An exciton on an ionized acceptor in a cavity of radius 1.5: a lower bound from the local energy, built term by term

Particles 1 and 2 move with masses 1 and 2 and charges −1 and 1, around a fixed particle 3 of charge −1. The distances of 1 and 2 from 3 are a and b, and from each other u. Throughout, ∇² stands for Σ∇ᵢ²/mᵢ and ∇f·∇g for Σ∇ᵢf·∇ᵢg/mᵢ, summed over the moving particles. A hard wall confines them to a ≤ 1.5 and b ≤ 1.5. E is the ground-state energy. In units with ħ = 1, in which the Coulomb energy of unit charges at unit distance is 1,
  H = −∇²/2 + V, with V = 1/a − 1/b − 1/u.
A large variational calculation gives E ≈ 1.52795 (computed). The task is to prove a lower bound without a basis set.

The configurations are |a − b| ≤ u ≤ a + b, with a ≤ 1.5 and b ≤ 1.5. The cosines of the triangle's angles at 1, 2 and 3 are c₁ = (a² + u² − b²)/(2au), c₂ = (b² + u² − a²)/(2bu) and c = (a² + b² − u²)/(2ab). The lowest state is unique and has no nodes, so it is a function of a, b and u. With Δ = ∇²,
  |∇a|² = 1, |∇b|² = 1/2, |∇u|² = 3/2, ∇a·∇b = 0, ∇a·∇u = c₁, ∇b·∇u = c₂/2, Δa = 2/a, Δb = 1/b, Δu = 3/u.

The local energy of φ = exp(−S) is
  W = Hφ/φ = V + ΔS/2 − |∇S|²/2.
For any state ψ of this form, integration by parts gives ⟨ψ|H − W|ψ⟩ = ∫|∇ψ − ψ∇φ/φ|²/2 ≥ 0, so E ≥ inf W (Barta's inequality). Here S must be finite inside the region. It may have cusps, but no kink across a surface, which would add a delta function to W. W is concave in the coefficients of S, so optimizing them is a convex problem with one constraint for each configuration, and only a few constraints are active. Adding a multiple of f to S changes W at the rate Δf/2 − ∇S·∇f. It can raise the best bound by at most its coefficient times the sum of these rates, weighted by the active constraints' Lagrange multipliers. Limits are for ε → 0⁺. Where W diverges, the constraint is that its leading coefficient is not negative, and the rates are those of that coefficient. The rates use the printed coefficients. Multipliers and optimized values are only computed. The multipliers add up to 1, apart from those where W diverges, and negligible ones are left out. “Proved” means that W ≥ the bound, with its denominators cleared, was verified rigorously for all configurations by Bernstein subdivision. Proved bounds are rounded down, and the gaps and their percentages come from the bounds and E as printed.

Start with S = αa + βb + γu + δ ln(2.25 − a²) + η ln(2.25 − b²), for which
  W = (α + 1)/a + (β − 2)/(2b) + (3γ − 2)/(2u) − 3γ²/4 − 3δ/(2.25 − a²) − 2δa²/(2.25 − a²)² − 3η/(2(2.25 − b²)) − ηb²/(2.25 − b²)² − (α − 2δa/(2.25 − a²))²/2 − (β − 2ηb/(2.25 − b²))²/4 − γc₁(α − 2δa/(2.25 − a²)) − γc₂(β − 2ηb/(2.25 − b²))/2.
With η = 0, δ = −1, γ = 0.67, β = 2 and α = −0.3, E ≥ 0.52 is proved, which leaves a gap of 1.0 to the computed E.
At the optimum, the active constraints are:
  (1) a = 0.78, b = 0.98, u = 1.76 (in line on opposite sides of 3): multiplier 1
  (2) a = 1.5 − ε, b = 1 − ε, u = 1 (particle 1 at the wall, 41° apart as seen from 3): ε²W → −δ²/2 − δ/2, multiplier 2.1
  (3) a = 1 + ε, b = ε, u = 1 (particle 2 at 3, in line on the same side of 3): εW → β/2 − 1, multiplier 1.6
  (4) a = 1, b = 1, u = ε (particles 1 and 2 together): εW → 3γ/2 − 1, multiplier 1.2
  (5) a = 1 − ε, b = 1.5 − ε, u = 1 (particle 2 at the wall, 41° apart as seen from 3): ε²W → −η²/4 − η/4, multiplier 1.1
Constraint (1) lies on b = a + ℓ, u = 2a + ℓ for some ℓ, where
  W = (α + 1)/a + (3γ − 2)/(2(2a + ℓ)) − 6η/((3 + 2a + 2ℓ)(3 − 2a − 2ℓ)) − 16η(a + ℓ)²/((3 + 2a + 2ℓ)²(3 − 2a − 2ℓ)²) − 12δ/(9 − 4a²) − 32δa²/(9 − 4a²)² + (β − 2)/(2(a + ℓ)) − (α + γ − 8δa/(9 − 4a²))²/2 − (β + γ − 8η(a + ℓ)/((3 + 2a + 2ℓ)(3 − 2a − 2ℓ)))²/4.

Each new term comes from a scan of simple ones, with constants sized from the variational wave function. Every candidate in turn is added, with all the coefficients roughly optimized, and one is picked by how much of the gap it closes, with a penalty for a long Δf. The other candidates shown are sampled afterwards, favouring those that gain, but leaving out any that beat it or nearly tie. Pairs of the candidates shown are tried too, though some may be skipped. A pair is kept only if it looks clearly better than those tried that include the term picked and have no tiny coefficient. The search also tries dropping a term that it added earlier, or changing any constant in it. These tries are reported only when they are adopted.

Round 1. About 200 candidates are tried for a term ζf, including these:
  f = u²/(1 + a + b), Δf = 9/(1 + a + b) − 2u²/(a(1 + a + b)²) − u²/(b(1 + a + b)²) − 2u(2c₁ + c₂)/(1 + a + b)² + 3u²/(1 + a + b)³.
  f = u²/(0.5 + a + b), Δf = 9/(0.5 + a + b) − 2u²/(a(0.5 + a + b)²) − u²/(b(0.5 + a + b)²) − 2u(2c₁ + c₂)/(0.5 + a + b)² + 3u²/(0.5 + a + b)³.
  f = u²/(a + b), Δf = 9/(a + b) − 2u²/(a(a + b)²) − u²/(b(a + b)²) − 2u(2c₁ + c₂)/(a + b)² + 3u²/(a + b)³.
  f = b²/(2 + b), Δf = 3/(2 + b) − 3b/(2 + b)² + b²/(2 + b)³.
  f = ln(3 + u²), Δf = 9/(3 + u²) − 6u²/(3 + u²)².
  f = b²/(5 + a + u), Δf = 3/(5 + a + u) − 2b²/(a(5 + a + u)²) − 3b²/(u(5 + a + u)²) − 2bc₂/(5 + a + u)² + b²(5 + 4c₁)/(5 + a + u)³.
With all the coefficients optimized again:
  f | rates at (1), (2), (3), (4), (5) | weighted sum | best ζ | bound
  u²/(1 + a + b) | −1.9, 0, −0.13, 0, 0 | −2.1 | −0.31 | 0.93
  u²/(0.5 + a + b) | −2.3, 0, −0.22, 0, 0 | −2.7 | −0.25 | 0.94
  u²/(a + b) | −2.7, 0, −0.5, 0, 0 | −3.5 | −0.20 | 1.01
  b²/(2 + b) | −0.38, 0, 0, 0, 0 | −0.38 | −0.50 | 0.55
  ln(3 + u²) | −1.0, 0, 0, 0, 0 | −1 | −0.54 | 0.89
  b²/(5 + a + u) | −0.12, 0, 0, −0.042, 0 | −0.17 | −1.1 | 0.54
Keep u²/(a + b), so that S = αa + βb + γu + δ ln(2.25 − a²) + η ln(2.25 − b²) + ζu²/(a + b).
With ζ = −0.2, η = −0.34, δ = −1, γ = 0.67, β = 1.85 and α = −0.06, E ≥ 1 is proved, which leaves a gap of 0.53.
At the optimum, the active constraints are:
  (1) a = 0.83, b = 0.97, u = 1.37 (99° apart as seen from 3): multiplier 0.53
  (2) a = 0.765, b = 0.335, u = 0.797 (83° apart as seen from 3): multiplier 0.4
  (3) a = 0.57, b = 0.07, u = 0.5 (in line on the same side of 3): multiplier 0.05
  (4) a = 0.57, b = 0.64, u = 0.07 (in line on the same side of 3): multiplier 0.02
  (5) a = 1.5 − ε, b = 1 − ε, u = 1 (particle 1 at the wall, 41° apart as seen from 3): ε²W → −δ²/2 − δ/2, multiplier 2.1

Round 2. About 190 candidates are tried for a term κf, including these:
  f = bu/(5 + b + u), Δf = 3b/(u(5 + b + u)) + u/(b(5 + b + u)) + c₂/(5 + b + u) − b(6 + c₂)/(5 + b + u)² − u(2 + c₂)/(5 + b + u)² + 2bu(2 + c₂)/(5 + b + u)³.
  f = ln(0.3 + u), Δf = 3/(u(0.3 + u)) − 3/(2(0.3 + u)²).
  f = abu, Δf = 3ab/u + au/b + 2bu/a + ac₂ + 2bc₁.
  f = a³, Δf = 12a.
  f = bu/(5 + a + b + u), Δf = 3b/(u(5 + a + b + u)) + u/(b(5 + a + b + u)) + c₂/(5 + a + b + u) − 2bu/(a(5 + a + b + u)²) − b(6 + 2c₁ + c₂)/(5 + a + b + u)² − u(2 + c₂)/(5 + a + b + u)² + 2bu(3 + 2c₁ + c₂)/(5 + a + b + u)³.
  f = a²u², Δf = 9a² + 6u² + 8auc₁.
With all the coefficients optimized again:
  f | rates at (1), (2), (3), (4), (5) | weighted sum | best κ | bound
  bu/(5 + b + u) | −0.27, 0.054, 0.50, 2.2, 0 | −0.053 | no gain (meaning under about 1% of what is left to gain)
  ln(0.3 + u) | −1.0, −0.51, 2.3, 48, 0 | 0.34 | 0.047 | 1.02
  abu | −1.2, 0.70, 1.7, 7.0, 0 | −0.13 | no gain
  a³ | 2.1, 2.3, 2.4, 3.5, 0 | 2.2 | 0.11 | 1.21
  bu/(5 + a + b + u) | −0.24, 0.047, 0.45, 2.1, 0 | −0.044 | no gain
  a²u² | 3.3, 3.8, 3.0, 1.3, 0 | 3.4 | 0.015 | 1.05
Keep a³, so that S = αa + βb + γu + δ ln(2.25 − a²) + η ln(2.25 − b²) + ζu²/(a + b) + κa³.
With κ = 0.11, ζ = −0.2, η = −0.2, δ = −0.99, γ = 0.72, β = 1.88 and α = −0.277, E ≥ 1.19 is proved, which leaves a gap of 0.34.
At the optimum, the active constraints are:
  (1) a = 0.74, b = 0.457, u = 0.812 (82° apart as seen from 3): multiplier 0.39
  (2) a = 1.09, b = 1.02, u = 2.11 (in line on opposite sides of 3): multiplier 0.33
  (3) a = 0.47, b = 0.74, u = 0.27 (in line on the same side of 3): multiplier 0.21
  (4) a = 0.33, b = 0.06, u = 0.27 (in line on the same side of 3): multiplier 0.06
  (5) a = 1.41, b = 1.09, u = 0.32 (in line on the same side of 3): multiplier 0.01

Round 3. About 190 candidates are tried for a term νf, including these:
  f = 1/(5 + a + u), Δf = −2/(a(5 + a + u)²) − 3/(u(5 + a + u)²) + (5 + 4c₁)/(5 + a + u)³.
  f = bu/(5 + b + u).
  f = 1/(5 + a + b + u), Δf = −2/(a(5 + a + b + u)²) − 1/(b(5 + a + b + u)²) − 3/(u(5 + a + b + u)²) + 2(3 + 2c₁ + c₂)/(5 + a + b + u)³.
  f = b²/(0.5 + a + u), Δf = 3/(0.5 + a + u) − 2b²/(a(0.5 + a + u)²) − 3b²/(u(0.5 + a + u)²) − 2bc₂/(0.5 + a + u)² + b²(5 + 4c₁)/(0.5 + a + u)³.
  f = b²/(2 + b).
  f = b²/(0.5 + b), Δf = 3/(0.5 + b) − 3b/(0.5 + b)² + b²/(0.5 + b)³.
With all the coefficients optimized again:
  f | rates at (1), (2), (3), (4), (5) | weighted sum | best ν | bound
  1/(5 + a + u) | 0.012, 0.084, −0.19, −0.23, 0.39 | −0.017 | −3.9 | 1.25
  bu/(5 + b + u) | 0.00046, −0.50, 0.46, 0.34, −1.1 | −0.059 | −0.25 | 1.22
  1/(5 + a + b + u) | 0.013, 0.078, −0.13, −0.47, 0.30 | −0.022 | −3.3 | 1.24
  b²/(0.5 + a + u) | 0.28, 0.054, −3.0, 1.3, 4.7 | −0.38 | −0.068 | 1.22
  b²/(2 + b) | 0.12, −0.42, −0.22, 0.66, −0.14 | −0.10 | −0.52 | 1.23
  b²/(0.5 + b) | 0.12, −0.75, −0.50, 2.2, −0.29 | −0.18 | −0.094 | 1.22
Keep 1/(5 + a + u), so that S = αa + βb + γu + δ ln(2.25 − a²) + η ln(2.25 − b²) + ζu²/(a + b) + κa³ + ν/(5 + a + u).
With ν = −4, κ = 0.16, ζ = −0.17, η = −0.34, δ = −0.92, γ = 0.572, β = 1.87 and α = −0.37, E ≥ 1.24 is proved, which leaves a gap of 0.29.
At the optimum, the active constraints are:
  (1) a = 0.69, b = 0.305, u = 0.778 (95° apart as seen from 3): multiplier 0.37
  (2) a = 0.51, b = 0.92, u = 0.41 (in line on the same side of 3): multiplier 0.18
  (3) a = 0.709, b = 0.874, u = 1.066 (84° apart as seen from 3): multiplier 0.18
  (4) a = 1.04, b = 1.04, u = 2.08 (in line on opposite sides of 3): multiplier 0.17
  (5) a = 1.33, b = 1.05, u = 0.28 (in line on the same side of 3): multiplier 0.07
  (6) a = 0.403, b = 0.045, u = 0.358 (in line on the same side of 3): multiplier 0.03
  (7) a = 1.5 − ε, b = 1.5 − ε − 0.0007ε², u = 0.0007ε² (particles 1 and 2 together, both at the wall): ε²W → −δ²/2 − η²/4 + 15000γ/7 − δ/2 − η/4 − 60000ν/1183 − 10000/7, multiplier 0.000056
Constraint (4) lies on a = b, u = 2b, where
  W = (4α + 2β + 3γ − 2)/(4b) + 6κb − 7ν/(4b(5 + 3b)²) + 9ν/(2(5 + 3b)³) − 6(2δ + η)/(9 − 4b²) − 16(2δ + η)b²/(9 − 4b²)² − (α + γ + ζ + 3κb² − 2ν/(5 + 3b)² − 8δb/(9 − 4b²))²/2 − (β + γ + ζ − ν/(5 + 3b)² − 8ηb/(9 − 4b²))²/4.

Round 4. About 190 candidates are tried for a term τf, including these:
  f = (a − b)/(0.5 + a + b), Δf = −2(a − 2b + 6a² − 12b² + 8a³ − 16b³)/(ab(1 + 2a + 2b)³).
  f = b²/(5 + a + u)², Δf = 3/(5 + a + u)² − 4b²/(a(5 + a + u)³) − 6b²/(u(5 + a + u)³) − 4bc₂/(5 + a + u)³ + 3b²(5 + 4c₁)/(5 + a + u)⁴.
  f = (a − b)/(1 + a + b), Δf = −(a − 2b + 3a² − 6b² + 2a³ − 4b³)/(ab(1 + a + b)³).
  f = b/(5 + a + u), Δf = 1/(b(5 + a + u)) − 2b/(a(5 + a + u)²) − 3b/(u(5 + a + u)²) − c₂/(5 + a + u)² + b(5 + 4c₁)/(5 + a + u)³.
  f = u³, Δf = 18u.
  f = a²u, Δf = 3a²/u + 6u + 4ac₁.
With all the coefficients optimized again:
  f | best τ | bound
  (a − b)/(0.5 + a + b) | −0.42 | 1.290
  b²/(5 + a + u)² | −1.2 | 1.254
  (a − b)/(1 + a + b) | −0.87 | 1.298
  b/(5 + a + u) | no gain
  u³ | no gain
  a²u | 0.0092 | 1.254
Keep (a − b)/(1 + a + b), so that S = αa + βb + γu + δ ln(2.25 − a²) + η ln(2.25 − b²) + ζu²/(a + b) + κa³ + ν/(5 + a + u) + τ(a − b)/(1 + a + b).
With τ = −0.9, ν = −6, κ = 0.12, ζ = −0.18, η = −0.66, δ = −0.95, γ = 0.525, β = 1.3 and α = −0.025, E ≥ 1.29 is proved, which leaves a gap of 0.24.

So far, S = −0.025a + 1.3b + 0.525u − 0.95 ln(2.25 − a²) − 0.66 ln(2.25 − b²) − 0.18u²/(a + b) + 0.12a³ − 6/(5 + a + u) − 0.9(a − b)/(1 + a + b)
gives E ≥ 1.29. The gap is 24% of the first one. Optimized, all the terms give 1.30, and leaving out one that was added earlier would give:
  without u²/(a + b): 0.89
  without a³: 1.16
  without 1/(5 + a + u): 1.25

The search went further. Those steps are left out, as each gained little or was not proved, but they did lead to a better bound. The best one proved is E ≥ 1.35, which leaves a gap of 0.18, and comes from
  S = 0.07a + 1.086b + 0.573u − 0.97 ln(2.25 − a²) − 0.89 ln(2.25 − b²) − 0.21u²/(a + b) + 0.1a³ − 5/(5 + a + u) − 1.1(a − b)/(1 + a + b) + 0.02 ln(0.3 + (u − a)²) − 0.05b⁴.